Building the Kantorovich potential of three electrons on 12 sites of a honeycomb lattice

A finite lattice model has three electrons, at most one per site. Along two unit vectors at 60°, the sites are A (3,0), B (1,1), C (2,1), D (4,1), E (2,2), F (3,2), G (0,3), H (1,3), J (3,3), K (1,4), L (2,4), M (2,5):

     A
  B C   D
     E F
  G H   J
     K L
        M

The Coulomb pair energy 60/r is rounded to w = 60, 35, 30, 23, 20, 17, 17, 15, 13 at squared distances r² = 1, 3, 4, 7, 9, 12, 13, 16, 21. The mean occupations are ρ = A 0.15, B 0.15, C 0.25, D 0.2, E 0.4, F 0.35, G 0.2, H 0.35, J 0.3, K 0.3, L 0.25, M 0.1. A plan is a mixture of configurations (lists of occupied sites) with these means, and V is the least mean repulsion of any plan. No quantum state with these occupations has less.

The pair energies are
   B  C  D  E  F  G  H  J  K  L  M
A 35 60 35 35 30 20 23 20 17 17 13
B    60 20 35 23 35 30 17 20 17 13
C       30 60 35 30 35 23 23 20 15
D          35 60 17 23 35 20 23 17
E             60 35 60 35 35 30 20
F                23 35 60 30 35 23
G                   60 20 35 23 17
H                      30 60 35 23
J                         35 60 35
K                            60 35
L                               60

Given any potential u on the sites, call a configuration's repulsion minus its sum of u its net energy. If c is the lowest of the 220 net energies, averaging gives V ≥ c + Σ u_i ρ_i. Start from the Hartree potential Σ_{j≠i} w_ij ρ_j, rounded: u = A 80, B 80, C 99, D 86, E 112, F 108, G 86, H 108, J 97, K 97, L 98, M 75. The lowest are CFK, CHJ, with c = 88 − 99 − 108 − 97 = −216, so V ≥ −216 + 293.75 = 77.75.

If every lowest configuration has at most k electrons in a set S, but ρ(S) > k, raising u on S by δ gains δ(ρ(S) − k), until a fuller configuration ties. Each step scans many sets for an S with a large gain. It lists the configurations that are lowest, then one that ties with them soonest and its present net energy.
1. S = ABDEGM has ρ = 1.2 but gets none from CFK, CHJ. AEL has 2 there, at 82 − 80 − 112 − 98 = −208, so δ = 8/2 = 4. Now u = (84, 84, 99, 90, 116, 108, 90, 108, 97, 97, 98, 79), c = −216, V ≥ 82.55.
2. S = DEFGHJKM has ρ = 2.2 but gets at most 2 from AEL, AHJ, BEL, BFK, CFK, CHJ, DEL, EGL. DHM has 3 there, at 63 − 90 − 108 − 79 = −214, so δ = 2. Now u = (84, 84, 99, 92, 118, 110, 92, 110, 99, 99, 98, 81), c = −220, V ≥ 82.95.
3. S = ABCDEFGH has ρ = 2.05 but gets 2 from AHJ, BFK, CFK, CHJ, DEL, DHM, EGL, FGM, FHM. AFH has 3 there, at 88 − 84 − 110 − 110 = −216, so δ = 4. Now u = (88, 88, 103, 96, 122, 114, 96, 114, 99, 99, 98, 81), c = −228, V ≥ 83.15.
4. S = EJKM has ρ = 1.1 but gets at most 1 from AFH, AHJ, BFH, BFK, CFK, CHJ, DEL, DHM, EGL, FGM, FHM. DEK has 2 there, at 90 − 96 − 122 − 99 = −227, so δ = 1. Now u = (88, 88, 103, 96, 123, 114, 96, 114, 100, 100, 98, 82), c = −229, V ≥ 83.25.
5. S = ABCDEFGH has ρ = 2.05 but gets 2 from AHJ, BFK, CFK, CHJ, DEK, DEL, DEM, DHM, EGJ, EGL, EGM, FGM, FHM. AFH has 3 there, at 88 − 88 − 114 − 114 = −228, so δ = 1. Now u = (89, 89, 104, 97, 124, 115, 97, 115, 100, 100, 98, 82), c = −231, V ≥ 83.3.

The lowest configurations can now be mixed into ρ, and such a plan attains the bound:
probability | configuration | repulsion | sum of u
0.15 | BFK | 23 + 20 + 30 = 73 | 304
0.15 | CHJ | 35 + 23 + 30 = 88 | 319
0.15 | DEL | 35 + 23 + 30 = 88 | 319
0.1 | AHJ | 23 + 20 + 30 = 73 | 304
0.1 | CFK | 35 + 23 + 30 = 88 | 319
0.1 | EGL | 35 + 30 + 23 = 88 | 319
0.05 | AFH | 30 + 23 + 35 = 88 | 319
0.05 | DEK | 35 + 20 + 35 = 90 | 321
0.05 | EGJ | 35 + 35 + 20 = 90 | 321
0.05 | EGM | 35 + 20 + 17 = 72 | 303
0.05 | FHM | 35 + 23 + 23 = 81 | 312
Hence V = 0.15·73 + 0.15·88 + 0.15·88 + 0.1·73 + 0.1·88 + 0.1·88 + 0.05·88 + 0.05·90 + 0.05·90 + 0.05·72 + 0.05·81 = 83.3, which is 63.4 below the mean field, Σ_{i<j} w_ij ρ_i ρ_j = 146.7. Relative to that 63.4, the gap was 8.8% initially, 1.2% after step 1, 0.24% after step 3 and 0.079% after step 4.

Other starting points would have given:
trial potential | u, rounded | lowest | V ≥ | gap
zero | 0, 0, 0, 0, 0, 0, 0, 0, 0, 0, 0, 0 | AGM, BDM | 50 | 53%
the Fermi–Amaldi potential, 2/3 of Σ_{j≠i} w_ij ρ_j | 54, 54, 66, 57, 75, 72, 57, 72, 65, 65, 65, 50 | AHJ, BFK | 78.15 | 8.1%
the potential of ρ less the one unit of charge nearest the site (its own first) | 44, 44, 55, 49, 76, 69, 49, 69, 57, 57, 54, 37 | AHJ, BFK | 79.65 | 5.8%